Band minimum with Rashba spin–orbit coupling, in an oblique lattice with plane group p2

A spin-½ particle in the infinite plane has H = p² + 0.8 p₁σy − 0.8 p₂σx + V, where p₁ and p₂ are the components of −i∇ along ∇x and across it (on the side of ∇y), and

V = −0.8 C₁ − 0.4 C₂
C₁ = cos x
C₂ = cos(2x − y)

The coordinates are the phases bᵢ·r of the cell's reciprocal basis, so ∇² = ∂x² + 0.5∂x∂y + 1.5∂y², with energies in units of ħ²b₁²/2m. Reciprocal vectors G = (h, j) have integer entries, and |G|² = h² + 0.5hj + 1.5j². Bound its least energy E₁ over all Bloch vectors. Γ is the point k = 0.

Bounds are rounded outwards (lower ones down, upper ones up), and squared distances are rounded up. Percentages come from the printed numbers.

Term by term, V ≥ v = −(0.8×1 + 0.4×1) = −1.2. First bound E₀, the least energy of p² + V, whose eigenfunction is positive and so fully symmetric.

function | t = p² | mean square
f₁ = 1 | 0 | 1
f₂ = cos x | 1 | 1/2
f₃ = cos(x − y) | 2 | 1/2
f₄ = cos 2x | 4 | 1/2
f₅ = cos(2x − y) | 4.5 | 1/2
f₆ = cos(3x − y) | 9 | 1/2

C₁f₁ = f₂
C₂f₁ = f₅
Vf₁ = −0.8 f₂ − 0.4 f₅
C₁f₂ = (1/2) f₁ + (1/2) f₄
C₂f₂ = (1/2) f₃ + (1/2) f₆
Vf₂ = −0.4 f₁ − 0.2 f₃ − 0.4 f₄ − 0.2 f₆

Orthogonal to f₁ and f₂, p² + V ≥ t + v ≥ 1.5 − 1.2 = 0.3. So E = −0.29 is a lower bound if the Schur complement of p² + V − E on f₁ and f₂ is nonnegative. Each other function lowers that by at most the product of its couplings over t + v − E, which leaves [[a, b], [b, c]], with
a = 0.29 − 0.08/3.59 ≥ 0.2677
c = 0.645 − 0.02/1.09 − 0.08/3.09 − 0.02/8.09 ≥ 0.5982
b = −0.4
As a > 0 and ac ≥ b², E₀ ≥ −0.29. From above, f₁ + u f₂ has energy (−0.8 u + 0.5 u²)/(1 + 0.5 u²), and u = 0.64 gives E₀ ≤ −0.254. More functions give −0.2819 ≤ E₀ ≤ −0.2818.

Without V the least energy is min [p² − 0.8 |p|] = −0.16, so E₁ ≥ −1.360. Multiplying the minimizing spinor plane wave by that eigenfunction gives E₁ ≤ E₀ − 0.16 ≤ −0.441. Completing squares, H = (p₁ + 0.4σy)² + (p₂ − 0.4σx)² − 0.32 + V. A gauge field, even a matrix one, can't bring the kinetic energy below that of the spinor's modulus, so this diamagnetic inequality gives E₁ ≥ E₀ − 0.32 ≥ −0.602. Or give a share s of p² to the spin terms and the rest to V, and add the two parts' least energies. These rows include the best of s = 0.1, 0.2, …, 0.9:

s | spin part ≥ | lattice part ≥ | E₁ ≥
0.4 | −0.400 | −0.394 | −0.794
0.6 | −0.267 | −0.486 | −0.753
0.8 | −0.200 | −0.644 | −0.844

V's symmetries, with the spin turned to match, and time reversal leave 1/2 of the zone, a polygon with corners (3/23, −12/23), (−3/23, 12/23), (14/23, −10/23), (9/23, 10/23) and (9/23, −13/23). Keep 142 spinor waves, and use H ≥ p² − 0.8 |p| − 1.2 on the rest, with |p| ≥ |G| − max |k|, in a Schur complement at energy 0.6, to get a lower matrix. Cut the domain into cells, and let μ be the lower matrix's least eigenvalue at k, which is at most the lowest band there. For any point c, μ − |k − c|² is concave in k, so its least value at the corners bounds the whole cell. With rounded entries, eight triangles give E₁ ≥ −0.590:

corners | μ there | c | squared distance to c | least difference
(0, 0), (−3/23, 12/23), (9/46, 5/23) | −0.407, −0.478, −0.519 | (0.02, 0.31) | 0.148, 0.074, 0.036 | −0.555
(3/23, −12/23), (0, 0), (6/23, −1/23) | −0.478, −0.407, −0.454 | (0.19, −0.3) | 0.084, 0.143, 0.113 | −0.567
(3/23, −12/23), (14/23, −10/23), (6/23, −1/23) | −0.478, −0.497, −0.454 | (0.32, −0.34) | 0.103, 0.084, 0.127 | −0.581
(3/23, −12/23), (14/23, −10/23), (9/23, −13/23) | −0.478, −0.497, −0.497 | (0.39, −0.48) | 0.076, 0.056, 0.011 | −0.554
(9/46, 5/23), (−3/23, 12/23), (9/23, 10/23) | −0.519, −0.478, −0.497 | (0.15, 0.39) | 0.043, 0.087, 0.067 | −0.565
(6/23, −1/23), (0, 0), (9/23, 10/23) | −0.454, −0.407, −0.497 | (0.23, 0.25) | 0.126, 0.176, 0.093 | −0.590
(6/23, −1/23), (1/2, 0), (9/23, 10/23) | −0.454, −0.442, −0.497 | (0.33, 0.22) | 0.119, 0.083, 0.080 | −0.577
(6/23, −1/23), (14/23, −10/23), (1/2, 0) | −0.454, −0.497, −0.442 | (0.48, −0.26) | 0.095, 0.052, 0.105 | −0.549

Ritz's value at about (0.419, 0.276), found by the bisection below, gives E₁ ≤ −0.528744. The slack is the distance to the best upper bound, as a share of E₀ − E₁ ≈ 0.247. Now bisect the worst cell repeatedly, each half keeping its parent's bound if that is better. Here the corner values and distances aren't rounded.

method | E₁ ≥ | slack | time
diamagnetic | −0.602 | 30% | –
sharing, s = 0.6 | −0.753 | 91% | –
three triangles | −0.892 | 147% | 69 ms
eight triangles | −0.586 | 23% | 0.2 s
30 triangles | −0.540 | 4.6% | 0.9 s
120 triangles | −0.528779 | 0.014% | 3.6 s

So −0.528779 ≤ E₁ ≤ −0.528744. At Γ the band is at least −0.407, so the minimum isn't there. The spin terms gain between 1.54 and 1.55 times what they do without V. At other couplings:

spin–orbit terms times | E₀ − E₁ | without V | a near-best k
0.5 | [0.062, 0.063] | 0.040 | (−0.04, 0.16)
1 | [0.246, 0.247] | 0.160 | (0.42, 0.28)
1.5 | [0.517, 0.518] | 0.360 | (0.40, 0.41)